Relaxation rate of a facilitated spin chain

In equilibrium the sites of an infinite chain independently hold 0 or 1, with probabilities 1/4 and 3/4. Site i is redrawn at rate 1 if at least one of the sets {i + 1, i + 2} and {i + 2, i + 3} holds only 1's, and is frozen otherwise. Bound the generator's gap Δ.

All bounds are rounded outwards (lower ones down, upper ones up). The percentage width comes from the printed bounds, as does the percentage after “at least”, which is rounded down.

Minus the generator is H = Σhᵢ, where hᵢ = g(1 − average over site i), and the rate g depends on the context, which is written with a dot for that site. A site with 111 on its right is always mobile, so that string can spread to free any site, and only constants are invariant.

On 2 free sites (in parentheses) between fixed ones, the nonzero blocks of H are
(00,01)011 (and 3 more with this spectrum): [[3,−3], [−1,1]]/4, eigenvalues 0, 1
(00,01,10,11)110 (and 1 more with this spectrum): [[6,−3,−3,0], [−1,4,0,−3], [−1,0,4,−3], [0,−1,−1,2]]/4, eigenvalues 0, 1 (×2), 2

On 3 free sites, the nonzero blocks of H are
(000,001)011 (and 4 more with this spectrum): [[3,−3], [−1,1]]/4, eigenvalues 0, 1
(000,001,010,011,100,101,110,111)110 (and 1 more with this spectrum): [[6,−3,−3,0,0,0,0,0], [−1,7,0,−3,0,−3,0,0], [−1,0,4,−3,0,0,0,0], [0,−1,−1,5,0,0,0,−3], [0,0,0,0,6,−3,−3,0], [0,−1,0,0,−1,5,0,−3], [0,0,0,0,−1,0,4,−3], [0,0,0,−1,0,−1,−1,3]]/4, eigenvalues 0, 1/2, 1 (×2), 3/2 (×2), 2, …
(001,011,101,111)100 (and 1 more with this spectrum): [[6,−3,−3,0], [−1,4,0,−3], [−1,0,4,−3], [0,−1,−1,2]]/4, eigenvalues 0, 1 (×2), 2
(010,011,110,111)011: [[3,−3,0,0], [−1,4,0,−3], [0,0,3,−3], [0,−1,−1,2]]/4, eigenvalues 0, 1/2, 1, 3/2

Upper bounds. A test function Σₓe^(ikx)uₓ gives Δ ≤ f/S, its Dirichlet form over its variance, per site. Below, [w] is 1 where the string w occurs and 0 elsewhere. For u = [101010] at k = π, f sums probability × rate × |change|² over one direction of each move that contributes: 1010(1→0)011 243/65536 × 1/4 × 1; 10101(1→0)011 729/262144 × 1/4 × 1; 10101(1→0)11 729/65536 × 1/4 × 1. S is the Fourier sum of the covariances at all distances, and both come from unrounded values. The best few distinct bounds from each length of string, with k the best multiple of π/2 or π/3 for each u:
u | mean | covariance at distance 0, 1, … | k | S | f | Δ ≤
[0] | 1/4 | 3/16 | 0 | 3/16 | 135/1024 | 45/64
[10] | 3/16 | 39/256, −9/256 | π | 57/256 | 675/4096 | 225/304
[11] | 9/16 | 63/256, 27/256 | 0 | 117/256 | 1485/4096 | 165/208
[010] | 3/64 | 183/4096, −9/4096, 27/4096 | π | 255/4096 | 513/16384 | 171/340
[110] | 9/64 | 495/4096, −81/4096, −81/4096 | π/2 | 657/4096 | 1539/16384 | 171/292
[1010] | 9/256 | 0.0339, −81/65536, 351/65536, −81/65536 | π | 3249/65536 | 1539/65536 | 9/19
[01010] | 9/1024 | 0.00871, −0.0000772, 0.00157, −0.0000772, … | π | 0.01263 | 0.005871 | 0.465
[101010] | 27/4096 | 0.00655, −0.0000435, 0.00119, −0.0000435, … | π | 160569/16777216 | 4617/1048576 | 144/313
Optimizing u on 2, 3, 7, 9 sites (2, 4, 64, 256 parameters, 0.2 s) gives Δ ≤ 0.693, 0.397, 0.234, 0.205.

Lower bounds. Let εₘ be the least nonzero level of m consecutive terms with the worst fixed boundary. Terms more than 3 apart commute, so their products are ≥ 0, and ‖h‖ ≤ 1. Squaring the block and adding its translates, as Knabe did, then gives Δ ≥ (mεₘ − 3²)/(m − 3), which no length below makes positive. More flexibly, a semidefinite program makes Σᵢⱼhᵢhⱼ/(m − |i − j|) − γΣhᵢ/m + Y⊗1 − 1⊗Y ≥ 0 on the block, where Y acts on the excited states of m − 1 terms, within each class of strings that they connect. Over all translates Y cancels and only distant products are missing, so H² ≥ γH and Δ ≥ γ.
m | largest matrix | εₘ ≥ | that boundary | unknowns in Y | γ | seconds
4 | 16 | 0.4350 | …110 | 79 | fails (≈ −0.052) | 0.04
5 | 32 | 0.3298 | …110 | 351 | 0.0501 | 0.2
6 | 64 | 0.2914 | …110 | 1486 | 0.0958 | 1
7 | 128 | 0.2550 | …110 | 6125 | 0.113 | 34
8 | 256 | 0.2339 | …110 | – | not run | 0.1
9 | 512 | 0.2162 | …110 | – | not run | 0.6

What mattered at m = 6. Each version of that inequality is limited by a worst block state (uncertified), whose products at distance 0, 1, … add up to about the best γ, in units of its energy. With Y = 0 it has 18, 8, 20, 30, 12, 12% of its energy on successive terms (averaged over degenerate states), whereas Y forces equal shares.
version | % of its energy in the leading contexts | products by distance | γ
Y = 0 | ·111: 60, ·011: 29, ·110: 11 | 1.000, 0.110, −0.827, −0.451, 0.014, 0.010 | none
no products beyond distance 3 | ·111: 61, ·011: 24, ·110: 15 | 1.000, 0.021, −0.904, −0.150 | none
full | ·111: 58, ·011: 26, ·110: 16 | 1.0000, 0.0257, −0.7622, −0.2040, 0.0260, 0.0102 | 0.0958

So 0.113 ≤ Δ ≤ 0.205, a width of 45% of the upper bound. The level ε₉ exceeds Δ by at least 5.4%.